14 repelling beads joined by 17 springs into two beads bridged by strands of 1, 2, 4, 5 and 5 springs

Classical beads a to n move in three dimensions. Each of the springs ab, aj, bc, cd, ce, ch, cn, de, df, di, dk, fg, gh, ij, kl, lm, mn has the energy r²/2, and each of the 91 pairs of beads adds 1/r³, r being their distance. Springs can cross. Enclose the lowest energy E₀.

Bounds are rounded outwards (lower ones down, upper ones up), the best c down, and energies in other dimensions up. Unless stated otherwise, gaps come from the printed bounds.

For any w > 0, 1/r³ ≥ m(w) − wr²/2 with m = (5/2)(w/3)^(3/5), and equality at w = 3/r⁵. Giving each pair a weight w leaves Σ m(w) plus a quadratic form in the positions, with the matrix Ω = L − L(w), where L is the springs' graph Laplacian and L(w) that of the weights. So Ω ⪰ 0 proves E₀ ≥ Σ m(w).

Equal weights. The degrees are 2, 2, 5, 5, 2, 2, 2, 2, 2, 2, 2, 2, 2, 2, and det(λ − L) = λ(λ − 1)(λ² − 3λ + 1)(λ² − 5λ + 5)(λ³ − 12λ² + 42λ − 43)(λ⁵ − 13λ⁴ + 60λ³ − 121λ² + 103λ − 28). Its lowest nonzero root, 0.382, must cover the eigenvalue 14w of L(w), so w = 0.02728 (rounded down) and E₀ ≥ 13.55.

Paths. There are 17, 29, 29, 14, 2 pairs at graph distances D = 1, 2, 3, 4, 5. Try w = c/D⁵. By Cauchy–Schwarz a pair's r² is at most D times the sum of r² along a shortest path, so it loads each spring there by c/D⁴, shared equally among such paths. The loads, divided by c, are
cd: 1 + 6/16 + 9/81 + 4/256 + (2/3)/625 = 1.5028
bc cn di dk: 1 + 5/16 + (17/2)/81 + 5/256 + 1/625 = 1.4386
ch df: 1 + 5/16 + (13/2)/81 + 4/256 = 1.4084
ce de: 1 + 3/16 + (5/2)/81 = 1.2184
ab ij kl mn: 1 + 2/16 + (9/2)/81 + 4/256 + 1/625 = 1.1978
fg gh: 1 + 2/16 + (5/2)/81 + 2/256 = 1.1637
aj lm: 1 + 2/16 + (3/2)/81 + 2/256 + (2/3)/625 = 1.1524
Loads up to 1 keep Ω ⪰ 0, so c ≈ 0.6654. The unrounded c gives m ≈ 1.0128, 0.1266, 0.0375, 0.0158, 0.0081 and E₀ ≥ 22.21. Testing Ω directly allows c = 0.7933, for 24.68.

Free weights. E is convex in the Gram matrix of the beads, so its minimum in 13 dimensions is easy to find, and its unrounded distances give the best w, here rounded down.
pairs | D | r | w | m | r in 3D
ab ij kl mn | 1 | 1.321 | 0.744 | 1.0830 | 1.33
aj lm | 1 | 1.310 | 0.778 | 1.1124 | 1.32
bc cn di dk | 1 | 1.419 | 0.52 | 0.8735 | 1.43
cd | 1 | 1.452 | 0.465 | 0.8168 | 1.47
ce de | 1 | 1.321 | 0.746 | 1.0847 | 1.31
ch df | 1 | 1.409 | 0.541 | 0.8945 | 1.41
fg gh | 1 | 1.312 | 0.772 | 1.1072 | 1.31
ac cm dj dl | 2 | 2.510 | 0.0301 | 0.1581 | 2.50
ai bj km ln | 2 | 2.234 | 0.0538 | 0.2239 | 2.26
bd ci ck dn | 2 | 2.369 | 0.0402 | 0.1880 | 2.41
be ei ek en | 2 | 2.241 | 0.0531 | 0.2222 | 1.99
bh fi fk hn | 2 | 2.284 | 0.0483 | 0.2099 | 2.13
bn ik | 2 | 2.281 | 0.0486 | 0.2107 | 2.59
cf dh | 2 | 2.223 | 0.0552 | 0.2274 | 2.22
cg dg | 2 | 2.321 | 0.0445 | 0.1998 | 2.34
ef eh | 2 | 2.217 | 0.0559 | 0.2291 | 2.67
fh | 2 | 2.037 | 0.0855 | 0.2957 | 2.00
ad cj cl dm | 3 | 2.863 | 0.0155 | 0.1061 | 2.86
ae ej el em | 3 | 2.988 | 0.0125 | 0.0933 | 2.60
ah fj fl hm | 3 | 3.346 | 0.00715 | 0.0667 | 3.12
an bm il jk | 3 | 3.406 | 0.00654 | 0.0632 | 3.80
bf fn hi hk | 3 | 3.203 | 0.00889 | 0.0760 | 3.11
bg gi gk gn | 3 | 3.251 | 0.00825 | 0.0727 | 3.10
bi kn | 3 | 2.478 | 0.032 | 0.1640 | 2.55
bk in | 3 | 3.368 | 0.00692 | 0.0654 | 3.64
eg | 3 | 2.703 | 0.0207 | 0.1263 | 3.31
af fm hj hl | 4 | 3.723 | 0.00419 | 0.0484 | 3.51
ag gj gl gm | 4 | 4.021 | 0.00285 | 0.0384 | 3.73
ak bl im jn | 4 | 3.853 | 0.00353 | 0.0437 | 4.22
am jl | 4 | 4.322 | 0.00198 | 0.0309 | 4.89
al jm | 5 | 4.516 | 0.00159 | 0.0271 | 5.06
Ω has the diagonal 0.338, 0.426, 1.937, 1.937, 0.113, 0.353, 0.302, 0.353, 0.426, 0.338, 0.426, 0.338, 0.338, 0.426, and exact elimination finds only the positive pivots 0.338, 0.232, 1.03, 1.74, 0.02, 0.225, 0.07, 0.005, 0.181, 0.002, 0.08, 0.008, 0.006. So E₀ ≥ 26.21. Weights of 14 digits (0.02 s) give 26.23, and with the best of 150 descents in 3D,
26.23 ≤ E₀ ≤ 26.43.

Relative to the upper bound, the gap is 49% with equal weights, 16% with paths, 6.6% with the best c and 0.76% with free weights. The relaxed optimum spans 4 dimensions (numerically), with Σx² = 23.9, 14.9, 11.0, 2.20 along its principal axes. The trial has Σx² = 30.6, 11.3, 11.3. Of the gap, from unrounded values, 0.5% is the quadratic form Ω, and the tangents lose 99.5%, led by the rows of ef (23.4%), be (20.8%) and ae (12.3%). The best energies found in 1D (75.90) and in 2D (29.32) obey the same bound.